Casimir bounds for Cu₁₀Mn₅ as a pentagonal cupola

Sites 1…10 are Cu²⁺ (s = 1/2); sites 11…15 are Mn²⁺ (s = 5/2). H = Σ J Sᵢ·Sⱼ over 25 bonds (model values, cm⁻¹):
J = 30 on 1–2, 3–4, 5–6, 7–8, 9–10
J = 20 on 1–11, 2–11, 3–12, 4–12, 5–13, 6–13, 7–14, 8–14, 9–15, 10–15
J = 10 on 1–10, 2–3, 4–5, 6–7, 8–9
J = 3 on 11–12, 11–15, 12–13, 13–14, 14–15
Bound E₀, the lowest of its 7,962,624 energies, by splitting H into solvable pieces.

Bounds are rounded outwards (lower ones down, upper ones up). Gaps, the slack and its shares come from the printed numbers.

If H is a sum of pieces, E₀ is at least the sum of their lowest eigenvalues. S(A) sums the spins on the sites A, so S(A)² = Σ s(s+1) + 2Σ Sᵢ·Sⱼ. Two such spins of sizes a and b, coupled to c (written a ⊗ b → c), have S(A)·S(B) = [c(c+1) − a(a+1) − b(b+1)]/2. Images are under the 10 symmetries generated by (1 2)(3 10)(4 9)(5 8)(6 7)(12 15)(13 14) and (1 3 5 7 9)(2 4 6 8 10)(11 12 13 14 15).

Minimizing each bond, E₀ ≥ −5×30×(1/2)×(1/2 + 1) − 5×10×(1/2)×(1/2 + 1) − 10×20×(1/2)×(5/2 + 1) − 5×3×(5/2)×(5/2 + 1) = −631.25. That would need S₁₁·S(1,2,12,15) = −2×1.75 − 2×8.75 = −21, below its minimum −17.5.

A star is a site with some of its neighbours. A linear program shares the couplings among stars:
  1.5 S₁₁·S(1,2,12,15) ≥ −1.5×(5/2)×(6 + 1) = −26.25 [5 images]
  5 S₁·S(2,10,11) ≥ −5×(1/2)×(7/2 + 1) = −11.25 [10 images]
  10 S₁·S(2,11) ≥ −10×(1/2)×(3 + 1) = −20 [10 images]
  3.5 S₁₁·S(1,2) ≥ −3.5×1×(5/2 + 1) = −12.25; likewise S₁₂·S(3,4), S₁₃·S(5,6), S₁₄·S(7,8) and S₁₅·S(9,10)
Pairs in several pieces get their full J: 2×10 + 2×5 = 30 on 1–2; 2×5 = 10 on 1–10; 10 + 5 + 3.5 + 1.5 = 20 on 1–11; 2×1.5 = 3 on 11–12 (and pairs equivalent by symmetry). So E₀ ≥ −5×26.25 − 10×11.25 − 10×20 − 5×12.25 = −505. No weights do better: ⟨Sᵢ·Sⱼ⟩ = −0.25 on 1–2, 1–10; −1.75 on 1–11; −7 on 11–12 (and images) obeys all such inequalities at this energy. But it makes S(1,2,11)² = 10.25 + 2×(−0.25 − 2×1.75) = 2.75, below its minimum 3.75.

Adding triangles:
  5 S₁·S(2,10) ≥ −5×(1/2)×(1 + 1) = −5 [10 images]
  10 S(1,2,11)² ≥ 10×(3/2)×(5/2) = 37.5; likewise S(3,4,12)², S(5,6,13)², S(7,8,14)² and S(9,10,15)²
  1.5 S₁₁·S(12,15) ≥ −1.5×(5/2)×(5 + 1) = −22.5; likewise S₁₂·S(11,13), S₁₃·S(12,14), S₁₄·S(13,15) and S₁₅·S(11,14)
Pairs in several pieces get their full J: 20 + 2×5 = 30 on 1–2; 2×5 = 10 on 1–10; 2×1.5 = 3 on 11–12 (and pairs equivalent by symmetry). Subtract the squares' s(s+1) terms, 100×0.75 + 50×8.75 = 512.5. So E₀ ≥ −10×5 + 5×37.5 − 5×22.5 − 512.5 = −487.5. Bicliques such as S(1,15)·S(10,11) gain nothing.

S(A)², S(B)² and S(A)·S(B) commute, so mixed pieces are solvable too, bonded or not:
  −0.8 S(1,2)·S(3,10,12,15) + 0.6 S(1,2)² + 0.1 S(3,10,12,15)² is least at 1 ⊗ 4 → 5: −0.8×4 + 0.6×2 + 0.1×20 = 0 [5 images]
  −0.2 S(1,11,12)·S(10,14,15) + 0.1 S(1,11,12)² + 0.1 S(10,14,15)² is least at 1/2 ⊗ 1/2 → 1: −0.2×0.25 + 0.1×0.75 + 0.1×0.75 = 0.1 [5 images]
  1.3 S₁₁·S(1,2,12,15) + 0.2 S(1,2,12,15)² is least at 5/2 ⊗ 6 → 7/2: 1.3×(−17.5) + 0.2×42 = −14.35 [5 images]
  0.1 S(11,13)·S(3,4,12) + 3 S(3,4,12)² is least at 5 ⊗ 3/2 → 7/2: 0.1×(−9) + 3×3.75 = 10.35 [5 images]
  0.8 S₁·S(9,10,11) + 0.05 S(9,10,11)² is least at 1/2 ⊗ 7/2 → 3: 0.8×(−2.25) + 0.05×15.75 = −1.0125 [10 images]
  5.1 S₁·S(10,11) + 0.2 S(10,11)² is least at 1/2 ⊗ 3 → 5/2: 5.1×(−2) + 0.2×12 = −7.8 [10 images]
  6.4 S₁₁·S(1,2) + 11.1 S(1,2)² is least at 5/2 ⊗ 1 → 3/2: 6.4×(−3.5) + 11.1×2 = −0.2 [5 images]
  −0.2 S₁·S₈ ≥ −0.2×(1/2)×(1/2) = −0.05; likewise S₂·S₅, S₃·S₁₀, S₄·S₇ and S₆·S₉
Pairs in several pieces get their full J: 22.2 + 6 + 1.2 + 0.4 + 2×0.1 = 30 on 1–2; 0.8 − 0.8 = 0 on 1–3; 0.2 − 0.2 = 0 on 1–8, 1–14; 2×5.1 + 2×0.8 − 0.2 − 2×0.8 = 10 on 1–10; 6.4 + 6 + 5.1 + 1.3 + 0.8 + 2×0.2 = 20 on 1–11; 0.4 + 0.2 + 2×0.1 − 0.8 = 0 on 1–12; 2×0.4 + 2×0.1 − 0.2 − 0.8 = 0 on 1–15; 2×1.3 + 2×0.2 + 2×0.1 − 0.2 = 3 on 11–12; 0.4 + 0.2 − 3×0.2 = 0 on 11–13 (and pairs equivalent by symmetry). Subtract the squares' s(s+1) terms, 154×0.75 + 22.5×8.75 = 312.375. So E₀ ≥ 5×0.1 − 5×14.35 + 5×10.35 − 10×1.0125 − 10×7.8 − 5×0.2 − 5×0.05 − 312.375 = −421.25.

Any state's mean energy bounds E₀ from above. A collinear state with 3, 4, 7…11, 13 down frustrates 1–2, 3–4, 5–6, 7–8, 8–9, 9–10, 14–15 and gives −10×25 − 4×18.75 − 4×2.5 + 2.5 + 5×7.5 + 18.75 = −276.25. In a coupled state Sᵢ acts as gᵢS(A) (projection theorem), with g = 1 at first. Joining A to B adds the energy K times the product S(A)·S(B), where K = Σ J gᵢgⱼ over the bonds between them:
  Align S(1,2) to 1: g = 1/2, inner bonds 30×0.25 = 7.5.
  Align S(3,4) to 1: g = 1/2, inner bonds 30×0.25 = 7.5.
  Align S(7,8) to 1: g = 1/2, inner bonds 30×0.25 = 7.5.
  Align S(9,10) to 1: g = 1/2, inner bonds 30×0.25 = 7.5.
  S₅ with S₁₃, 1/2 ⊗ 5/2 → 2: product (6 − 0.75 − 8.75)/2 = −1.75, K = 20, energy −35; g scales by (0.75 − 1.75)/6 = −1/6 and 7/6.
  S(3,4) with S₁₂, 1 ⊗ 5/2 → 3/2: product (3.75 − 2 − 8.75)/2 = −3.5, K = 2×20×(1/2) = 20, energy −70; g scales by (2 − 3.5)/3.75 = −2/5 and 7/5.
  S(5,13) with S₆, 2 ⊗ 1/2 → 3/2: product (3.75 − 6 − 0.75)/2 = −1.5, K = 30×(−1/6) + 20×(7/6) = 55/3, energy −27.5; g scales by (6 − 1.5)/3.75 = 6/5 and −1/5.
  S(7,8) with S₁₄, 1 ⊗ 5/2 → 3/2: product (3.75 − 2 − 8.75)/2 = −3.5, K = 2×20×(1/2) = 20, energy −70; g scales by (2 − 3.5)/3.75 = −2/5 and 7/5.
  S(9,10) with S₁₅, 1 ⊗ 5/2 → 3/2: product (3.75 − 2 − 8.75)/2 = −3.5, K = 2×20×(1/2) = 20, energy −70; g scales by (2 − 3.5)/3.75 = −2/5 and 7/5.
  S(3,4,12) with S(9,10,15), 3/2 ⊗ 3/2 → 3: product (12 − 3.75 − 3.75)/2 = 2.25, K = 0, energy 0; g scales by 1/2 and 1/2.
  S(5,6,13) with S(7,8,14), 3/2 ⊗ 3/2 → 1: product (2 − 3.75 − 3.75)/2 = −2.75, K = 10×(−1/5)×(−1/5) + 3×(7/5)×(7/5) = 6.28, energy −17.27; g scales by 1/2 and 1/2.
  S(1,2) with S₁₁, 1 ⊗ 5/2 → 3/2: product (3.75 − 2 − 8.75)/2 = −3.5, K = 2×20×(1/2) = 20, energy −70; g scales by (2 − 3.5)/3.75 = −2/5 and 7/5.
  S(3,4,9,10,12,15) with S(5,6,7,8,13,14), 3 ⊗ 1 → 2: product (6 − 12 − 2)/2 = −4, K = 2×10×(−1/10)×(−1/10) + 2×3×(7/10)×(7/10) = 3.14, energy −12.56; g scales by (12 − 4)/6 = 4/3 and −1/3.
  S(1,2,11) with S(3…10,12,13,14,15), 3/2 ⊗ 2 → 1/2: product (0.75 − 3.75 − 6)/2 = −4.5, K = 2×10×(−1/5)×(−2/15) + 2×3×(14/15)×(7/5) = 628/75, energy −37.68.
So E₀ ≤ 4×7.5 − 35 − 4×70 − 27.5 − 17.27 − 12.56 − 37.68 = −380.01, with S = 1/2.

method | certified E₀ | relative gap to −396.43
25 bonds | ≥ −631.25 | 59%
+ 95 stars | ≥ −505.00 | 27%
+ 5 triangles | ≥ −487.50 | 23%
+ 5 bicliques | ≥ −487.50 | 23%
50 pieces as above | ≥ −421.25 | 6.3%
best mixed pieces found on pairs, ≤ 6 connected sites, stars or bicliques (0.2 s) | ≥ −417.09 | 5.2%
SDP, ⟨O†O⟩ ≥ 0 for O linear in the spins (14 moments, <0.1 s) | ≥ −541.25 | 37%
SDP, O quadratic (506 moments, 0.9 s) | ≥ −399.37 | 0.74%
collinear | ≤ −276.25 | 30%
coupled | ≤ −380.01 | 4.1%
matrix-product state (80 multiplets kept, S = 1/2, 1 s) | ≤ −396.43 | 0

Uncertified ⟨Sᵢ·Sⱼ⟩, averaged over images, in the matrix-product state (coupled state in brackets): 0.25 (0.25) on 1–2, −0.19 (−0.09) on 1–10, −1.72 (−1.75) on 1–11, −5.29 (−4.21) on 11–12. The last split's slack, −396.43 + 421.25 = 24.82, divides among its pieces by how far their means in that state (from unrounded correlations) exceed their minima:
piece | mean | minimum | share with images
1.3 S₁₁·S(1,2,12,15) + 0.2 S(1,2,12,15)² | −12.36 | −14.35 | 40%
−0.2 S(1,11,12)·S(10,14,15) + 0.1 S(1,11,12)² + 0.1 S(10,14,15)² | 1.07 | 0.1 | 20%
5.1 S₁·S(10,11) + 0.2 S(10,11)² | −7.51 | −7.8 | 12%
0.1 S(11,13)·S(3,4,12) + 3 S(3,4,12)² | 10.85 | 10.35 | 10%
−0.8 S(1,2)·S(3,10,12,15) + 0.6 S(1,2)² + 0.1 S(3,10,12,15)² | 0.46 | 0 | 9%
6.4 S₁₁·S(1,2) + 11.1 S(1,2)² | 0.08 | −0.2 | 6%
0.8 S₁·S(9,10,11) + 0.05 S(9,10,11)² | −0.94 | −1.0125 | 3%
−0.2 S₁·S₈ | −0.01 | −0.05 | 1%
Rounding makes the shares total 101%.